Po¹⁶⁺ with a weaker or stronger exclusion principle

The polonium ion Po¹⁶⁺ has 68 electrons and a fixed nucleus, with H = Σᵢ(−½∇ᵢ² − 84/rᵢ) + W (continuum, nonrelativistic, atomic units), where W sums 1/rᵢⱼ over 2278 pairs. Suppose that the electrons were fermions with g spin states: g = 2 is the real case, and g = 68 has the same lowest energy as bosons. Bound the lowest energy E(g) for g = 1, 2, 4, 5, 8 and 68.

Bounds on energies and on their ratios are rounded outwards (lower ones down, upper ones up). Gaps and percentages come from the printed numbers.

Without W, shell n holds gn² particles at −3528/n²:

g | shell populations | Σ 1/(2n²) | E(g) ≥
1 | 1, 4, 9, 16, 25, 13 | 193/72 | −18914
2 | 2, 8, 18, 32, 8 | 104/25 | −29353
4 | 4, 16, 36, 12 | 51/8 | −44982
5 | 5, 20, 43 | 133/18 | −52136
8 | 8, 32, 28 | 86/9 | −67424
68 | 68 | 34 | −239904

Smearing the 68 electrons to Gaussians of width s lowers their repulsion, and their difference from a screening charge (charges q shaped like exp(−r²/a²)) has a positive Coulomb energy. Dropping that square gives Onsager's inequality W ≥ Σᵢu(rᵢ) − D, with u(r) = maxₛ[Σq erf(r/√(a² + s²))/r − 1/(√(2π)s)] and D = ΣΣqq′/√(π(a² + a′²)). That leaves independent electrons, whose lowest levels we add up. This holds for every g, with g(2l + 1) places in each level of −½∇² − 84/r + u.

For g = 1, (q, a) = (3, 0.036), (11.3, 0.12), (26.7, 0.35), (26.7, 0.84) gives D ≤ 4550.41 and, per electron, the lower bounds 1s −3245.93, 2s −640.24, 2p³ −631.40, 3s −199.96, 3p³ −194.65, 3d⁵ −184.17, 4s −71.93, 4p³ −68.93, 4d⁵ −63.08, 4f⁷ −54.71, 5s −28.31, 5p³ −26.71, 5d⁵ −23.60, 5f⁷ −19.21, 5g⁹ −13.72, 6s −13.08, 6p³ −12.30, 6d⁵ −10.84, 6f⁴ −8.87, so E(1) ≥ −9086.27 − 4550.41 ≥ −13637. Hartree–Fock for 1s 2s 2p³ 3s 3p³ 3d⁵ 4s 4p³ 4d⁵ 4f⁷ 5s 5p³ 5d⁵ 5f⁷ 5g⁹ 6s 6p³ 6d⁵ 6f⁴ gives E(1) ≤ −13473.

For g = 2, (q, a) = (3.4, 0.024), (13.1, 0.085), (28.2, 0.25), (22.9, 0.54) gives D ≤ 7238.80 (the unrounded sum of self-energies near 192, 805, 1269, 387 and cross terms near 569, 431, 163, 1579, 619, 1225) and, per electron, the lower bounds 1s² −3093.35, 2s² −539.82, 2p⁶ −522.53, 3s² −141.59, 3p⁶ −132.98, 3d¹⁰ −116.49, 4s² −42.74, 4p⁶ −38.81, 4d¹⁰ −31.41, 4f¹⁴ −21.25, 5s² −17.07, 5p⁶ −15.53, so E(2) ≥ −13704.74 − 7238.80 ≥ −20944. Hartree–Fock for [Xe] 4f¹⁴ gives E(2) ≤ −20594.

For g = 4, (q, a) = (3, 0.014), (12.6, 0.051), (33.9, 0.16), (18.3, 0.42) gives D ≤ 11392.83 and, per electron, the lower bounds 1s⁴ −2872.70, 2s⁴ −418.28, 2p¹² −388.06, 3s⁴ −88.01, 3p¹² −76.23, 3d²⁰ −54.35, 4s⁴ −27.09, 4p⁸ −23.34, so E(4) ≥ −20469.52 − 11392.83 ≥ −31863. Hartree–Fock for 1s⁴ 2s⁴ 2p¹² 3s⁴ 3p¹² 3d²⁰ 4s⁴ 4p⁸ gives E(4) ≤ −31204.

For g = 5, (q, a) = (3.8, 0.014), (15.1, 0.051), (22.6, 0.15), (26.3, 0.25) gives D ≤ 13462.35 and, per electron, the lower bounds 1s⁵ −2781.08, 2s⁵ −373.58, 2p¹⁵ −338.10, 3s⁵ −69.14, 3p¹⁵ −56.94, 3d²³ −35.22, so E(5) ≥ −22854.66 − 13462.35 ≥ −36318. Hartree–Fock for 1s⁵ 2s⁵ 2p¹⁵ 3s⁵ 3p¹⁵ 3d²³ gives E(5) ≤ −35512.

For g = 8, (q, a) = (3.6, 0.011), (5, 0.024), (27.2, 0.065), (31.6, 0.23) gives D ≤ 17204.88 and, per electron, the lower bounds 1s⁸ −2579.13, 2s⁸ −302.23, 2p²⁴ −254.79, 3s⁸ −58.71, 3p²⁰ −46.35, so E(8) ≥ −30562.52 − 17204.88 ≥ −47768. Hartree–Fock for 1s⁸ 2s⁸ 2p²⁴ 3s⁸ 3p²⁰ gives E(8) ≤ −46620.

For g = 68, (q, a) = (3.8, 0.0063), (19.7, 0.013), (30.5, 0.023), (13.9, 0.042) gives D ≤ 86209.50 (the unrounded sum of self-energies near 914, 11910, 16135, 1835 and cross terms near 5847, 5484, 1403, 25662, 7028, 9990) and, per electron, the lower bounds 1s⁶⁸ −842.81, so E(68) ≥ −57311.08 − 86209.50 ≥ −143521. Hartree–Fock for 1s⁶⁸ gives E(68) ≤ −137450. By hand, 68 copies of exp(−ζr) with ζ = 84 − 5 × 67/16 = 63.0625 give −68ζ²/2 ≤ −135213.

Each gap, split by evaluating the steps in the determinant, against its exchange and self-interaction energy X (uncertified):

g | gap | gap/upper bound's size | smearing loss | dropped square | the rest | X | gap/X
1 | 164 | 1.2% | 60 | 102 | 2 | 286 | 0.57
2 | 350 | 1.7% | 152 | 195 | 3 | 362 | 0.97
4 | 659 | 2.1% | 293 | 361 | 5 | 458 | 1.4
5 | 806 | 2.3% | 357 | 442 | 7 | 498 | 1.6
8 | 1148 | 2.5% | 503 | 635 | 10 | 572 | 2.0
68 | 6071 | 4.4% | 2341 | 3679 | 51 | 1269 | 4.8

Thomas–Fermi theory would make E proportional to g^(2/3), which ratios of the bounds can test.

g | (g/2)^(2/3) | E(g)/E(2), certified | that scaling is
1 | 0.630 | 0.643 to 0.663 | too small
4 | 1.587 | 1.489 to 1.548 | too large
5 | 1.842 | 1.695 to 1.764 | too large
8 | 2.520 | 2.225 to 2.320 | too large
68 | 10.495 | 6.562 to 6.970 | too large

So the exclusion principle costs Po¹⁶⁺ between 116506 and 122927 hartree.